Electrons at fillings 1/5, 2/5 and 5/7 of bilayer graphene's N = 2 Landau level, with softened Coulomb repulsion

Spin-polarized electrons on the infinite plane are confined to bilayer graphene's N = 2 Landau level, with ν particles per flux quantum. Lengths are in magnetic lengths ℓ, and energies in e²/ℓ. The Coulomb law is softened over a length 2. The pair potential is v(r) = 1/√(r² + 4), with transform v̂(k) = 2π exp(−2k)/k. The level's form factor is F = 1 − (1/2)x + (1/16)x², with x = k². We bound ε, the least interaction energy per particle less the uniform mean field, in this projected model.

Bounds are rounded outwards: lower ones and their terms down, and upper ones (the trial states' energies) up. Gaps and percentages come from the printed numbers.

The guiding centres Rⱼ have a structure factor s = ⟨|Σⱼ exp(ik·Rⱼ)|²⟩/N ≥ 0, averaged over angles and without the mean density's peak. Write x = k² and [f] = ∫s f exp(−x/2) dx. A particle has on average aₘ = 2ν − 2(−1)ᵐ + [Lₘ] ≥ 0 partners of relative angular momentum m, with Laguerre's Lₘ(x). The statistics make aₘ = 0 for even m. Pairs of holes can't be negative in number either, so aₘ ≥ 8 − 4/ν for odd m. With U = (1 − (1/2)x + (1/16)x²)² v̂/(4π), ε = ε₀ + [U]/2, where ε₀ = −½∫U exp(−x/2) dx = −0.173100, rounded down. Since s ≥ 0, any W ≤ U has [W] ≤ [U]. A certificate is a W whose moment the constraints bound from below. Interval arithmetic proves each inequality for all x > 0.

Those are the pair constraints. For three-fermion operators O, ⟨O†O + OO†⟩ ≥ 0 gives matrix conditions on the same unknowns. T2 is for a pair with odd m and a hole with angular momentum j about it, up to some m + j. Its diagonal is aₘ/4 + [ψ] ≥ 1, where ψ = 2(i!/(i + l)!) xˡ Lᵢ⁽ˡ⁾(x)² exp(−x/2), i = min(m, j) and l = |m − j|. T1 is for three particles, up to some total angular momentum, and starts with 3a₁ + a₃ ≥ 16 − 16/(3ν).

ν = 1/5.
W = 0.022L₀ + 0.014L₁ + 0.0076L₂ + 0.0038L₃ + 0.0015L₄ + 0.0005L₅ = 0.0494 − 0.0491x + 0.033x²/2 − 0.0148x³/6 + 0.004x⁴/24 − 0.0005x⁵/120 ≤ U

x | 0.5 | 1 | 1.5 | 2 | 4 | 5.7 | 10 | 13.8
U | 0.1008 | 0.0214 | 0.0054 | 0.0013 | 0 | 0.0001 | 0.0014 | 0.0029
W | 0.0287 | 0.0145 | 0.0054 | 0 | −0.0025 | −0.0003 | −0.0083 | −0.0093

So [W] = 0.0256 − 0.0988ν + 0.014a₁ + 0.0038a₃ + 0.0005a₅, and ε ≥ −0.17310 + 0.00292 = −0.17018.

ν = 2/5. No short certificate was found that gains much.

ν = 5/7.
W = 0.00688L₀ + 0.00377L₁ + 0.00168L₂ + 0.00058L₃ + 0.00012L₄ − 0.00003L₆ = 0.013 − 0.00917x + 0.00369x²/2 − 0.00046x³/6 − 0.00033x⁴/24 + 0.00018x⁵/120 − 0.00003x⁶/720 ≤ U

x | 0.5 | 1 | 2.1 | 4 | 7.2 | 10 | 14.7
U | 0.1008 | 0.0214 | 0.0010 | 0 | 0.0004 | 0.0014 | 0.0031
W | 0.0089 | 0.0056 | 0.0010 | −0.0012 | 0.0003 | −0.00003 | 0.0005

So [W] ≥ 0.000468 + 0.00377(a₁ − 12/5) + 0.00058(a₃ − 12/5), and ε ≥ −0.173100 + 0.000234 = −0.172866.

Upper bounds come from Hartree–Fock states. Uniform occupation gives νε₀, and each density wave adds its direct energy less its exchange.

State | ν = 1/5 | ν = 2/5 | ν = 5/7
uniform occupation | −0.0346 | −0.0692 | −0.12364
stripes | −0.1440 (period 6.1) | −0.1569 (period 5.3) | −0.16441 (period 5.6)
triangular Wigner crystal | −0.1610 | −0.1628 | −0.16887 (of holes)
triangular crystal of 2-particle bubbles | −0.1449 | −0.1622 | −0.16675 (of holes)
triangular crystal of 3-particle bubbles | −0.1176 | −0.1578 | −0.16128 (of holes)
triangular crystal of 4-particle bubbles | – | −0.1499 | −0.15386 (of holes)

Optimized lower bounds follow, first from the pair constraints up to a given m, and last with one group of them left out.

Constraints | ν = 1/5 | ν = 2/5 | ν = 5/7 | Time
s ≥ 0 alone | −0.1731 | −0.1731 | −0.17310 | –
m ≤ 1 | −0.1729 | −0.1731 | −0.17308 | 0.04 s
m ≤ 3 | −0.1713 | −0.1731 | −0.17290 | 0.05 s
m ≤ 5 | −0.1701 | −0.1731 | −0.17288 | 0.05 s
m ≤ 7 | −0.1698 | −0.1731 | −0.17286 | 0.06 s
m ≤ 11 | −0.1698 | −0.1731 | −0.17285 | 0.09 s
m ≤ 15 | −0.1697 | −0.1731 | −0.17284 | 0.1 s
m ≤ 19 | −0.1696 | −0.1731 | −0.17284 | 0.1 s
pairs and T1 to 15 | −0.1696 | −0.1730 | −0.17284 | 0.2 s
pairs and T2 to 4 | −0.1696 | −0.1731 | −0.17284 | 0.2 s
pairs and T2 to 10 | −0.1695 | −0.1725 | −0.17262 | 0.5 s
pairs and T1 to 15 and T2 to 16 | −0.1691 | −0.1719 | −0.17233 | 1.5 s
m ≤ 19 without the statistics' zeros | −0.1697 | −0.1731 | −0.17286 | –
m ≤ 19 without aₘ ≥ 0 | −0.1731 | −0.1731 | −0.17284 | –
m ≤ 19 without hole pairs | – | – | −0.17310 | –

With gaps relative to the best trial state's gain over uniform occupation:
At ν = 1/5, −0.1691 ≤ ε ≤ −0.1610 (6.4%); T1 and T2 close 5.8% of the gap that pairs leave.
At ν = 2/5, −0.1719 ≤ ε ≤ −0.1628 (9.7%); T1 and T2 close 12% of the gap that pairs leave.
At ν = 5/7, −0.17233 ≤ ε ≤ −0.16887 (7.6%); T1 and T2 close 13% of the gap that pairs leave.

The first amplitudes at the relaxations' optima are uncertified, and 0 means under 0.0005. They're left out for ν = 2/5.

m | 1 | 3 | 5 | 7
pseudopotential Vₘ | 0.288 | 0.235 | 0.200 | 0.176
ν = 1/5: aₘ with pair constraints | 0 | 0 | 0 | 0.83
with T1 and T2 | 0 | 0 | 0.39 | 0.98
in the best trial state | 0.01 | 0.17 | 0.71 | 1.38
ν = 5/7: aₘ with pair constraints | 2.40 | 2.40 | 3.49 | 3.83
with T1 and T2 | 2.40 | 2.73 | 3.13 | 2.63
in the best trial state | 2.45 | 2.76 | 3.12 | 3.10